Hydrogen in a hard sphere with a field gradient

In atomic units and without spin, H = ½p² − 1/r − 20(2z² − x² − y²) in the continuum ball r < 1, with ψ = 0 at its wall. Enclose E, the lowest level with L_z = 0 and even parity in z. Levels are counted within that sector.

Bounds are rounded outwards (lower ones and floors down, upper ones up). Gaps come from the printed numbers.

Split off U = −20(2z² − x² − y²), which is at least −40 in the ball. The rest separates, and local energies bound its first levels:
level | orbital | at least | with U = −40
1 | 1s | 2.37 | −37.63
2 | 3d | 14.96 | −25.04
3 | 2s | 16.57 | −23.43
4 | 5g | 32.03 | −7.97
5 | 4d | 39.31 | −0.69
6 | 3s | 40.86 | 0.86
7 | 7i | 53.91 | 13.91

Try f = (1 − r)Y(0, 0), where Y(ℓ, m) are normalized spherical harmonics with Condon–Shortley signs.
  (2z² − x² − y²)Y(0, 0) = r²[(2√5/5)Y(2, 0)], and ⟨r²⟩ = 2/7.
With ⟨½p²⟩ = 5 and ⟨1/r⟩ = 5/2, E ≤ 5 − 2.5 ≤ 2.50, and the variance is 41.84. Temple's bound E ≥ ⟨H⟩ − variance/(ρ − ⟨H⟩) needs a floor ρ under level 2 but above ⟨H⟩, and −25.04 is too low.

To raise it, replace U by sU − 40(1 − s), so that every level rises with s. A floor ρ for one level then stays valid at larger s. There, each negative root of (H − ρ)v = μ(H − ρ)²v in a basis gives a floor ρ + 1/μ for one of the levels below (Lehmann). With 56 polynomials, and each s chosen beforehand from their Ritz values:
s | floor used | new floors, from level 1 | seconds, given the matrices
0.25 | 13.91 for level 7 | −27.80, −16.94, −12.88, 0.52, 7.67, 11.52 | 0.004
0.35 | 11.52 for level 6 | −23.99, −13.82, −8.59, 3.84, 10.94 | 0.003
0.55 | 10.94 for level 5 | −16.62, −7.56, −0.06, 10.40 | 0.003
0.75 | 10.40 for level 4 | −9.74, −1.13, 8.32 | 0.003
1 | 8.32 for level 3 | −1.96, 7.31 | 0.003
With ρ = 7.31 as the floor for level 2, the single function f gives about 2.500 − 41.84/4.81, so E ≥ −6.2. Three orthogonal functions, each normalized, do better:
function | row of H | row of H² | coefficient
(1 − r)Y(0, 0) | 2.50, 1.32, −6.17 | 48.10, 80.00, −93.70 | 10
(1 − r)(r − 1/2)Y(0, 0) | 1.32, 17.50, −6.53 | 80.00, 511.03, −230.10 | −1
r²(1 − r)Y(2, 0) | −6.17, −6.53, 10.68 | −93.70, −230.10, 383.00 | 1
That mixture has ⟨H⟩ ≈ 141.44/102 ≈ 1.39, ⟨H²⟩ ≈ 2690.23/102 ≈ 26.37 and variance 24.4, so −2.8 ≤ E ≤ 1.4.

Lehmann's lower bound is Temple's for the best mixture. Here it and Ritz's upper bound use polynomials in r, x, y and z that vanish at the wall, and Δ ≈ 9.27 is the distance to level 2.
degree | functions | Lehmann from 7.31 | Ritz | gap/Δ | seconds, given the matrices
1 | 1 | −6.2 | 2.6 | 0.95 | 0.003
2 | 2 | −3.5 | 2.4 | 0.64 | 0.003
3 | 4 | −2.7 | −1.0 | 0.18 | 0.003
4 | 6 | −1.98 | −1.15 | 0.090 | 0.005
5 | 9 | −1.98 | −1.81 | 0.018 | 0.003
7 | 16 | −1.959 | −1.945 | 0.0015 | 0.004
9 | 25 | −1.9575 | −1.9560 | 1.6e-4 | 0.004
11 | 36 | −1.95647 | −1.95634 | 1.4e-5 | 0.004
14 | 56 | −1.95635170 | −1.95635156 | 1.5e-8 | 0.004
The first floor, −25.04, is below E itself.

The best function has ⟨2z² − x² − y²⟩ ≈ 0.536 (f has 0), and its largest weights are 0.6193 on Y(0, 0), 0.3495 on Y(2, 0), 0.0302 on Y(4, 0), 9.8e-4 on Y(6, 0) and 1.6e-5 on Y(8, 0) (uncertified).

Scaling the applied field:
factor | steps in s | level 2's floor before | after | lower | upper
0.1 | 1 | 10.96 | 14.31 | 2.3486 | 2.3487
0.3 | 1 | 2.96 | 12.62 | 2.1213 | 2.1214
0.7 | 4 | −13.04 | 9.24 | 0.5958 | 0.5959
1 | 5 | −25.04 | 7.31 | −1.9564 | −1.9563
1.3 | 6 | −37.04 | 5.96 | −5.7277 | −5.7276